Pair creation of bosons on a triangle with three tails

The a are boson annihilation operators. Enclose the lowest eigenvalue E₀ of
  (a) H = 4a₁†a₁ + 4a₂†a₂ + 4a₃†a₃ + 4a₄†a₄ + 4a₅†a₅ + 4a₆†a₆ + (a₁a₂ + a₁a₃ + a₁a₄ + a₂a₃ + a₂a₅ + a₃a₆ + h.c.)
  (b) H = 7a₁†a₁ + 11a₂†a₂ + 11a₃†a₃ + 7a₄†a₄ + 7a₅†a₅ + 11a₆†a₆ + (3a₁a₂ + 2a₁a₃ − 2a₁a₄ + 2a₂a₃ − 2a₂a₅ − 2a₃a₆ + h.c.)
  (c) H = 12a₁†a₁ + 12a₂†a₂ + 12a₃†a₃ + 7a₄†a₄ + 7a₅†a₅ + 7a₆†a₆ + (2a₁a₂ + 2a₁a₃ + a₁a₄ + 2a₂a₃ + a₂a₅ + a₃a₆ + h.c.)

Bounds are rounded outwards (lower ones down, upper ones up). Percentages come from the rounded numbers as printed.

(a) Write |A|² for A†A, and share each pair term between the squares of its two sites:
  |6a₁ + a₂† + a₃† + a₄†|² = 3 + 36a₁†a₁ + a₂†a₂ + a₃†a₃ + a₄†a₄ + (6a₁a₂ + 6a₁a₃ + 6a₁a₄ + a₃†a₂ + a₄†a₂ + a₄†a₃ + h.c.)
  |a₁† + 6a₂ + a₃† + a₅†|² = 3 + a₁†a₁ + 36a₂†a₂ + a₃†a₃ + a₅†a₅ + (6a₁a₂ + a₃†a₁ + a₅†a₁ + 6a₂a₃ + 6a₂a₅ + a₅†a₃ + h.c.)
  |a₁† + a₂† + 6a₃ + a₆†|² = 3 + a₁†a₁ + a₂†a₂ + 36a₃†a₃ + a₆†a₆ + (a₂†a₁ + 6a₁a₃ + a₆†a₁ + 6a₂a₃ + a₆†a₂ + 6a₃a₆ + h.c.)
  |a₁† + 6a₄|² = 1 + a₁†a₁ + 36a₄†a₄ + (6a₁a₄ + h.c.)
  |a₂† + 6a₅|² = 1 + a₂†a₂ + 36a₅†a₅ + (6a₂a₅ + h.c.)
  |a₃† + 6a₆|² = 1 + a₃†a₃ + 36a₆†a₆ + (6a₃a₆ + h.c.)
Subtracting these from H with weights 1/12, 1/12, 1/12, 1/12, 1/12, 1/12 leaves R, where
  12R = −12 + 9a₁†a₁ + 9a₂†a₂ + 9a₃†a₃ + 11a₄†a₄ + 11a₅†a₅ + 11a₆†a₆ − (a₂†a₁ + a₃†a₁ + a₅†a₁ + a₆†a₁ + a₃†a₂ + a₄†a₂ + a₆†a₂ + a₄†a₃ + a₅†a₃ + h.c.).
Its quadratic part is diagonally dominant, hence nonnegative, so E₀ ≥ −1.

For an upper bound, take (9 − a₁†a₂† − a₁†a₃† − a₁†a₄† − a₂†a₃† − a₂†a₅† − a₃†a₆†)|0⟩. With amplitudes v₀ and vᵢⱼ, pair couplings g and frequencies ω, the energy is 2v₀Σ gᵢⱼvᵢⱼ + Σ (ωᵢ + ωⱼ)vᵢⱼ² over the squared norm. So ⟨H⟩ = [18·(−6) + 8 + 8 + 8 + 8 + 8 + 8]/87 = −20/29 ≤ −0.6896.

Hence −1 ≤ E₀ ≤ −0.6896, a gap of 45% of the trial energy's depth below the vacuum (at 0). Numerically (uncertified) E₀ ≈ −0.8060, so the lower bound has 63% of the slack.

(b) Take
  |6a₁ + a₂† + a₃† − a₄†|² = 3 + 36a₁†a₁ + a₂†a₂ + a₃†a₃ + a₄†a₄ + (6a₁a₂ + 6a₁a₃ − 6a₁a₄ + a₃†a₂ − a₄†a₂ − a₄†a₃ + h.c.)
  |2a₁† + 10a₂ + a₃† − a₅†|² = 6 + 4a₁†a₁ + 100a₂†a₂ + a₃†a₃ + a₅†a₅ + (20a₁a₂ + 2a₃†a₁ − 2a₅†a₁ + 10a₂a₃ − 10a₂a₅ − a₅†a₃ + h.c.)
  |a₁† + a₂† + 10a₃ − a₆†|² = 3 + a₁†a₁ + a₂†a₂ + 100a₃†a₃ + a₆†a₆ + (a₂†a₁ + 10a₁a₃ − a₆†a₁ + 10a₂a₃ − a₆†a₂ − 10a₃a₆ + h.c.)
  |−a₁† + 6a₄|² = 1 + a₁†a₁ + 36a₄†a₄ − (6a₁a₄ + h.c.)
  |−a₂† + 6a₅|² = 1 + a₂†a₂ + 36a₅†a₅ − (6a₂a₅ + h.c.)
  |−a₃† + 10a₆|² = 1 + a₃†a₃ + 100a₆†a₆ − (10a₃a₆ + h.c.)
Subtracting these from H with weights 1/6, 1/10, 1/10, 1/6, 1/6, 1/10 leaves R, where
  30R = −55 + 10a₁†a₁ + 17a₂†a₂ + 19a₃†a₃ + 25a₄†a₄ + 27a₅†a₅ + 27a₆†a₆ − (3a₂†a₁ + 6a₃†a₁ − 6a₅†a₁ − 3a₆†a₁ + 5a₃†a₂ − 5a₄†a₂ − 3a₆†a₂ − 5a₄†a₃ − 3a₅†a₃ + h.c.).
The quadratic part of 30R is |a₂ + a₃ + 5a₄|² + (1/3)|2a₁ + a₃ + 9a₅|² + (1/3)|a₁ + a₂ + 9a₆|² + (1/3)|5a₁ − 2a₂ − 4a₃|² + (1/111)|−26a₂ + 37a₃|² + (305/37)|a₂|², so E₀ ≥ −11/6 ≥ −1.8334.

For an upper bound, take (12 − 2a₁†a₂† − a₁†a₃† + 2a₁†a₄† − a₂†a₃† + a₂†a₅† + a₃†a₆†)|0⟩. So ⟨H⟩ = [24·(−18) + 18·4 + 18 + 14·4 + 22 + 18 + 22]/156 = −56/39 ≤ −1.4358.

Hence −1.8334 ≤ E₀ ≤ −1.4358, a gap of 28% of the trial energy's depth below the vacuum (at 0). Numerically E₀ ≈ −1.7179, so the upper bound has 71% of the slack.

(c) Take
  |22a₁ + 2a₂† + 2a₃† + a₄†|² = 9 + 484a₁†a₁ + 4a₂†a₂ + 4a₃†a₃ + a₄†a₄ + (44a₁a₂ + 44a₁a₃ + 22a₁a₄ + 4a₃†a₂ + 2a₄†a₂ + 2a₄†a₃ + h.c.)
  |2a₁† + 22a₂ + 2a₃† + a₅†|² = 9 + 4a₁†a₁ + 484a₂†a₂ + 4a₃†a₃ + a₅†a₅ + (44a₁a₂ + 4a₃†a₁ + 2a₅†a₁ + 44a₂a₃ + 22a₂a₅ + 2a₅†a₃ + h.c.)
  |2a₁† + 2a₂† + 22a₃ + a₆†|² = 9 + 4a₁†a₁ + 4a₂†a₂ + 484a₃†a₃ + a₆†a₆ + (4a₂†a₁ + 44a₁a₃ + 2a₆†a₁ + 44a₂a₃ + 2a₆†a₂ + 22a₃a₆ + h.c.)
  |a₁† + 12a₄|² = 1 + a₁†a₁ + 144a₄†a₄ + (12a₁a₄ + h.c.)
  |a₂† + 12a₅|² = 1 + a₂†a₂ + 144a₅†a₅ + (12a₂a₅ + h.c.)
  |a₃† + 12a₆|² = 1 + a₃†a₃ + 144a₆†a₆ + (12a₃a₆ + h.c.)
Subtracting these from H with weights 1/44, 1/44, 1/44, 1/24, 1/24, 1/24 leaves R, where
  264R = −195 + 205a₁†a₁ + 205a₂†a₂ + 205a₃†a₃ + 258a₄†a₄ + 258a₅†a₅ + 258a₆†a₆ − (24a₂†a₁ + 24a₃†a₁ + 12a₅†a₁ + 12a₆†a₁ + 24a₃†a₂ + 12a₄†a₂ + 12a₆†a₂ + 12a₄†a₃ + 12a₅†a₃ + h.c.).
Its quadratic part is diagonally dominant, hence nonnegative, so E₀ ≥ −65/88 ≥ −0.7387.

For an upper bound, take (14 − a₁†a₂† − a₁†a₃† − a₁†a₄† − a₂†a₃† − a₂†a₅† − a₃†a₆†)|0⟩. So ⟨H⟩ = [28·(−9) + 24 + 24 + 19 + 24 + 19 + 19]/202 = −123/202 ≤ −0.6089.

Hence −0.7387 ≤ E₀ ≤ −0.6089, a gap of 21% of the trial energy's depth below the vacuum (at 0). Numerically E₀ ≈ −0.6747, so the upper bound has 51% of the slack.